The Hartree–Fock weight in triplet Ga₂, from energy moments

Ga₂ has a bond of 2.74 Å along z. Ĥ is the Coulomb Hamiltonian of 6 electrons (56 more are frozen) in 8 orbitals: 6σg² 7σu² 7σg¹ 4πu¹ of Hartree–Fock (ROHF) in cc-pVTZ, and the 4 virtual combinations closest to the STO-3G space. Its rounded integrals define a finite-basis problem, not the continuum one. Energies are in mEh, with totals counted from E(ROHF) = −3846.545 Eh. The spin-averaged Fock levels are 6σg −498, 7σu −369, 7σg −100, 4πu −88/82, 4πg 151/160 and 8σu 301. Percentages are uncertified weights of vectors in excitations i → a of the ROHF determinant (only the largest are listed).

ψ is the lowest of 192 ³B₂u states (in D₂h), with energy E₀. Bound w = |⟨Φ|ψ⟩|², for the ROHF determinant Φ, from its Lanczos coefficients a_k (diagonal) and b_k, which encode its energy moments, and a sharp floor under the second level. Bounds are rounded outwards. Widths are taken from the printed bounds; other table entries, intermediate steps and diagnostics use unrounded values.

As exceptions, (V/D)², the share of the variance and the share of the slack come from the printed numbers.

The second ³B₂u level (55% 6σg → 7σg), rounded down, is β = 170. A verified Cholesky factorization of Ĥ − β plus a rank-one term proves that only ψ lies below it (this step needs the whole matrix, and is not timed below). So w is Φ's whole weight below 170. These are the heaviest excitations in ψ, each with the norm V and mean energy D of its part of ĤΦ, and the first-order weight (V/D)² (all uncertified):
excitation | coupling V | energy D | (V/D)² | weight in ψ
6σg 7σu → 4πu 4πg | 95 | 810 | 0.014 | 0.021
7σu² → 4πg² | 67 | 660 | 0.010 | 0.0093
7σu 4πu → 7σg 4πg | 37 | 301 | 0.015 | 0.0088
7σu → 8σu | 54 | 510 | 0.011 | 0.0079
7σg 4πu → 4πg 8σu | 46 | 428 | 0.012 | 0.0069

Their V² make up 63% of the variance, b₁² = 178.12². With a₁ = 0, Cantelli's inequality gives w ≥ 170²/(170² + 178.12²) ≈ 0.476. Next, a₂ = 670.57, so the Ritz values are 335.285 ∓ √(335.285² + 178.12²) = −44.38 and 714.95. As E₀ is below the first, averaging (Ĥ − 714.95)² in Φ gives w ≤ (178.12² + 714.95²)/759.33² ≈ 0.942 (Gauss). For the other side, the pivots of the Lanczos matrix minus β start from d₁ = −170, with d₂ = 670.57 − 170 + 178.12²/170 = 687.2. Closing the chain with a* = β + b₂²/d₂ = 170 + 255.92²/687.2 = 265.3 makes β an eigenvalue, with the levels −60, 170 and 825.8 (Gauss–Radau) and the lowest eigenvector (1, −0.3366, 0.2648). No spectrum with these moments has less weight below β (Chebyshev–Markov–Stieltjes), so w ≥ 1/(1 + 0.3366² + 0.2648²) > 0.844.

Repeating this for 8 steps (0.5 ms to find a_k and b_k), the lowest levels also enclose E₀ (Lehmann, Ritz). The last column uses the uncertified w = 0.92040:
k | a_k | b_k | d_k | a* | E₀ ≥ | E₀ ≤ | w ≥ | w ≤ | width/(1 − w)
1 | 0 | 178 | −170 | −17 | −186.7 | 0 | 0.476 | 1 | 6.6
2 | 671 | 256 | 687 | 265 | −60.0 | −44.3 | 0.844 | 0.942 | 1.2
3 | 977 | 393 | 711 | 387 | −50.9 | −48.4 | 0.907 | 0.928 | 0.26
4 | 1056 | 461 | 670 | 487 | −49.63 | −49.12 | 0.9178 | 0.9232 | 0.068
5 | 1009 | 477 | 521 | 606 | −49.46 | −49.31 | 0.9198 | 0.9217 | 0.024
6 | 1059 | 529 | 453 | 789 | −49.419 | −49.377 | 0.92027 | 0.92093 | 0.0083
7 | 1150 | 484 | 361 | 819 | −49.413 | −49.401 | 0.92037 | 0.92058 | 0.0026
8 | 1093 | 407 | 274 | 775 | −49.4109 | −49.4086 | 0.920396 | 0.920445 | 0.00062

At k = 3, 64% of the slack is in the lower bound, whose spectrum puts 0.033 at 170. The true second level has 0.0048, and the heaviest excited levels have 0.0082 at 383 (54% 7σg 4πu → 4πg 8σu), 0.0064 at 491 (50% 6σg 7σu → 4πu 4πg) and 0.0071 at 502 (33% 6σg 7σu → 4πu 4πg), uncertified. Lowering β to 60 or −6 would leave w ≥ 0.865 or 0.668. Knowing E₀ = −49.41 would give Eckart's w ≥ 170/219.41 ≈ 0.774, and Gordon's w ≤ 1/(1 + (49.41/178.12)²) ≈ 0.929, and then [0.908, 0.923] at k = 2, [0.9186, 0.9211] at k = 3 and [0.92010, 0.92063] at k = 4.